NO¹⁴⁺ at a bond length of 0.5, 4pσ state: a lower bound for an excited state, by cutting at its nodes

An electron moves around two fixed nuclei on the z axis: A, of charge 8, at z = −0.25, and B, of charge 7, at z = 0.25. Its distances are a from A and b from B. In atomic units, without the constant Coulomb energy between A and B,
  H = −∇²/2 + V, with V = −8/a − 7/b.
Use the prolate spheroidal coordinates λ = 2(a + b) and μ = 2(a − b), and let p = λ² − μ², so that λ ≥ 1, −1 ≤ μ ≤ 1 and V = 4μ/p − 60λ/p. The eigenfunctions with angular momentum 0 about the axis can be taken to be a function of λ times a function of μ. E is the energy of the one with two nodes in λ and one node in μ, named here by its united-atom limit. Numerically, E ≈ −7.42343 (computed). The task is to prove E ≥ −7.43 without a basis set.

On functions of λ and μ, 0.125p(H + 7.43) acts as the sum of
  L = −(λ² − 1)∂²/∂λ² − 2λ∂/∂λ + 0.92875λ² − 7.5λ and
  M = −(1 − μ²)∂²/∂μ² + 2μ∂/∂μ + 0.5μ − 0.92875μ².
Let F be L's eigenvalue with two nodes, and G be M's with one node. If −7.43 is replaced by a higher energy, F + G falls, because p > 0, and it vanishes at E. So the claim is that F + G ≥ 0. Numerically F ≈ −1.4618 and G ≈ 1.4718, so the two lower bounds can afford to lose 0.0100 between them.

To bound an eigenvalue with n nodes, cut the range at any n points. Vanishing there is n conditions, so by the min–max principle the eigenvalue is at least the lowest of the pieces' own lowest eigenvalues, for functions that vanish at the cuts. Nothing is lost if the cuts are at the true nodes. By Barta's inequality, a piece's lowest eigenvalue is at least the infimum of w = Lφ/φ, or Mφ/φ, for any smooth φ that is positive inside it. Take φ to be exp(−S) times a factor that vanishes at the cuts, with separate coefficients in S on each piece. Each round works on one variable, and first tries moving its cuts, if any are free to move. If there are none, or that wins back too little of the loss, it adds a term instead. The terms to try are drawn at random from a short list, with some constants sized from the computed mean of λ on its outermost piece. They are judged by the total over the pieces, since moving the cuts can share out a gain. Optimized values are only computed. The losses come from the printed numbers, as does the final percentage, which is rounded up.

A hydrogen-like 4p orbital with this energy has its radial nodes at r ≈ 0.358 and 0.939. At that distance from the axis in the midplane, λ = √(1 + 16r²), so first cut at λ = 1.7 and 3.9.
On 1 ≤ λ ≤ 1.7, with φ = (1.7 − λ) exp(−αλ),
  w = −α²(λ² − 1) + (2α − 7.5)λ + 0.92875λ² − 2α(λ² − 1)/(1.7 − λ) + 2λ/(1.7 − λ).
The best choice is α ≈ 0.660, for which inf w ≈ −2.63.
On 1.7 ≤ λ ≤ 3.9, with φ = (3.9 − λ)(λ − 1.7) exp(−αλ),
  w = −α²(λ² − 1) + (2α − 7.5)λ + 0.92875λ² − (2 + 11.2λ − 6λ²)/((3.9 − λ)(λ − 1.7)) + 2α(5.6 − 2λ)(λ² − 1)/((3.9 − λ)(λ − 1.7)).
The best choice is α ≈ 0.641, for which inf w ≈ −1.68.
On λ ≥ 3.9, with φ = (λ − 3.9) exp(−αλ),
  w = −α²(λ² − 1) + (2α − 7.5)λ + 0.92875λ² + 2α(λ² − 1)/(λ − 3.9) − 2λ/(λ − 3.9).
The best choice is α ≈ 0.607, for which inf w ≈ −2.70.

First cut μ at the node of the united atom's spherical harmonic, μ = 0.
On −1 ≤ μ ≤ 0, with φ = −μ exp(−αμ),
  w = 2α(1 − μ²)/μ + 2 − α²(1 − μ²) + (0.5 − 2α)μ − 0.92875μ².
The best choice is α ≈ 0.000, for which inf w ≈ 0.57.
On 0 ≤ μ ≤ 1, with φ = μ exp(−αμ),
  w = 2α(1 − μ²)/μ + 2 − α²(1 − μ²) + (0.5 − 2α)μ − 0.92875μ².
The best choice is α ≈ 0.000, for which inf w ≈ 1.57.

Round 1. The bounds lose 1.2 on F and 0.90 on G, so work on F. The lowest piece is λ ≥ 3.9. A piece's level rises as it shrinks, so adjust the cuts numerically, towards equal bounds. Rounded, the new cuts are at λ = 1.67 and 3.95, and inf w on the pieces is −2.40, −2.37 and −2.38.

Round 2. The bounds lose 0.94 on F and 0.90 on G, so work on F. An attempt to move the cuts gains little. The piece whose bound is furthest below its own computed level is λ ≥ 3.95, where the best S is about 0.606λ, for which w is 57.10, 4.77, −2.31, 6.34 and 62.70 at λ = 4.1, 4.7, 6, 9.3 and 15.7. Try another term in S:
  term | inf w on each piece
  ln(λ) | −2.26, −1.85, −0.19
  1/(1 + λ) | −2.25, −1.85, 0.37
  λ³ | −2.27, −2.11, −2.38
  1/(10 + λ) | −2.24, −1.98, −0.80
On the unbounded piece, λ² or λ³ would send w to −∞, so neither is ever used there, and the last entry in such a row is just the old bound.
Keep 1/(1 + λ), which has the highest total, so that S = αλ + β/(1 + λ).

Round 3. The bounds lose 0.79 on F and 0.90 on G, so work on G. The lowest piece is −1 ≤ μ ≤ 0. A piece's level rises as it shrinks, so adjust the cut numerically, towards equal bounds. Rounded, the new cut is at μ = −0.12, and inf w on the pieces is 1.09 and 1.11.

Round 4. The bounds lose 0.79 on F and 0.38 on G, so work on F. The lowest piece is 1 ≤ λ ≤ 1.67. A piece's level rises as it shrinks, so adjust the cuts numerically, towards equal bounds. Rounded, the new cuts are at λ = 1.582 and 3.699, and inf w on the pieces is −1.497, −1.500 and −1.503.

Round 5. The bounds lose 0.041 on F and 0.38 on G, so work on G. An attempt to move the cut gains little. The piece whose bound is furthest below its own computed level is −0.12 ≤ μ ≤ 1, where the best S is about 0.122μ, for which w is 2.03, 1.98, 1.87, 1.58 and 1.29 at μ = −0.1, 0.2, 0.4, 0.7 and 0.9. Try another term in S:
  term | inf w on each piece
  ln(1 + μ²) | 1.343, 1.425
  μ⁶ | 1.279, 1.324
  ln(2 + μ) | 1.370, 1.496
  μ² | 1.404, 1.512
Keep μ², which has the highest total, so that S = αμ + βμ².

Round 6. The bounds lose 0.041 on F and 0.068 on G, so work on G. The lowest piece is −1 ≤ μ ≤ −0.12. A piece's level rises as it shrinks, so adjust the cut numerically, towards equal bounds. Rounded, the new cut is at μ = −0.1388, and inf w on the pieces is 1.4702 and 1.4704.

Round 7. The bounds lose 0.041 on F and 0.0016 on G, so work on F. An attempt to move the cuts gains little. The piece whose bound is furthest below its own computed level is 1.582 ≤ λ ≤ 3.699, where the best S is about 0.8189λ + 1.59/(1 + λ), for which w is −1.378, −1.451, −1.500, −1.355 and −0.015 at λ = 1.7, 2.2, 2.6, 3.1 and 3.5. Try another term in S:
  term | inf w on each piece
  λ² | −1.4832, −1.4460, −1.5025
  λ³ | −1.4828, −1.4525, −1.5025
  1/(10 + λ) | −1.4835, −1.4402, −1.4913
  1/λ | −1.4853, −1.4449, −1.4992
Keep 1/(10 + λ), which has the highest total, so that S = αλ + β/(1 + λ) + γ/(10 + λ).

Round 8. The bounds lose 0.030 on F and 0.0016 on G, so work on F. The lowest piece is λ ≥ 3.699. A piece's level rises as it shrinks, so adjust the cuts numerically, towards equal bounds. Rounded, the new cuts are at λ = 1.5811 and 3.7014, and inf w on the pieces is −1.4748, −1.4747 and −1.4743.

Round 9. The bounds lose 0.013 on F and 0.0016 on G, so work on F. An attempt to move the cuts gains little. The piece whose bound is furthest below its own computed level is λ ≥ 3.7014, where the best S is about 0.87807λ + 11.05/(1 + λ) + 12/(10 + λ), for which w is 3.129, −1.431, −1.453, −1.367 and 3.894 at λ = 3.8, 4.5, 5.8, 9 and 15.5. Try another term in S:
  term | inf w on each piece
  λ³ | −1.4740, −1.4704, −1.4743
  1/λ | −1.4742, −1.4704, −1.4384
  ln(1 + λ) | −1.4741, −1.4701, −1.4374
Keep ln(1 + λ), which has the highest total, so that S = αλ + β/(1 + λ) + γ/(10 + λ) + δ ln(1 + λ).

Round 10. The bounds lose 0.012 on F and 0.0016 on G, so work on F. The lowest piece is 1 ≤ λ ≤ 1.5811. A piece's level rises as it shrinks, so adjust the cuts numerically, towards equal bounds. Rounded, the new cuts are at λ = 1.57994 and 3.69784, and inf w on the pieces is −1.4628, −1.4628 and −1.4629.

The bounds are now about −1.4629 and 1.4702, whose sum is safely positive. So it is enough to prove F ≥ −1.467 and G ≥ 1.467. On each piece, try subsets of the terms, and keep the fewest that leave room for rounding. Round their coefficients one at a time, optimizing the rest again. With these rounded coefficients, each piece's inequality is one for a polynomial on an interval, and is proved by Bernstein subdivision:
  1 ≤ λ ≤ 1.57994: φ = (1.57994 − λ) exp(−S) with S = 3.095λ + 274/(10 + λ) gives w ≥ −1.467
  1.57994 ≤ λ ≤ 3.69784: φ = (3.69784 − λ)(λ − 1.57994) exp(−S) with S = 0.9625λ + 0.25/(1 + λ) − 0.88 ln(1 + λ) gives w ≥ −1.467
  λ ≥ 3.69784: φ = (λ − 3.69784) exp(−S) with S = 0.538λ + 39.64/(1 + λ) + 507/(10 + λ) + 20 ln(1 + λ) gives w ≥ −1.467
  −1 ≤ μ ≤ −0.1388: φ = (−0.1388 − μ) exp(−S) with S = 0.117μ − 0.087μ² gives w ≥ 1.467
  −0.1388 ≤ μ ≤ 1: φ = (0.1388 + μ) exp(−S) with S = 0.116μ − 0.094μ² gives w ≥ 1.467
Hence F + G ≥ 0, and E ≥ −7.43, which is within 0.089% of the computed E.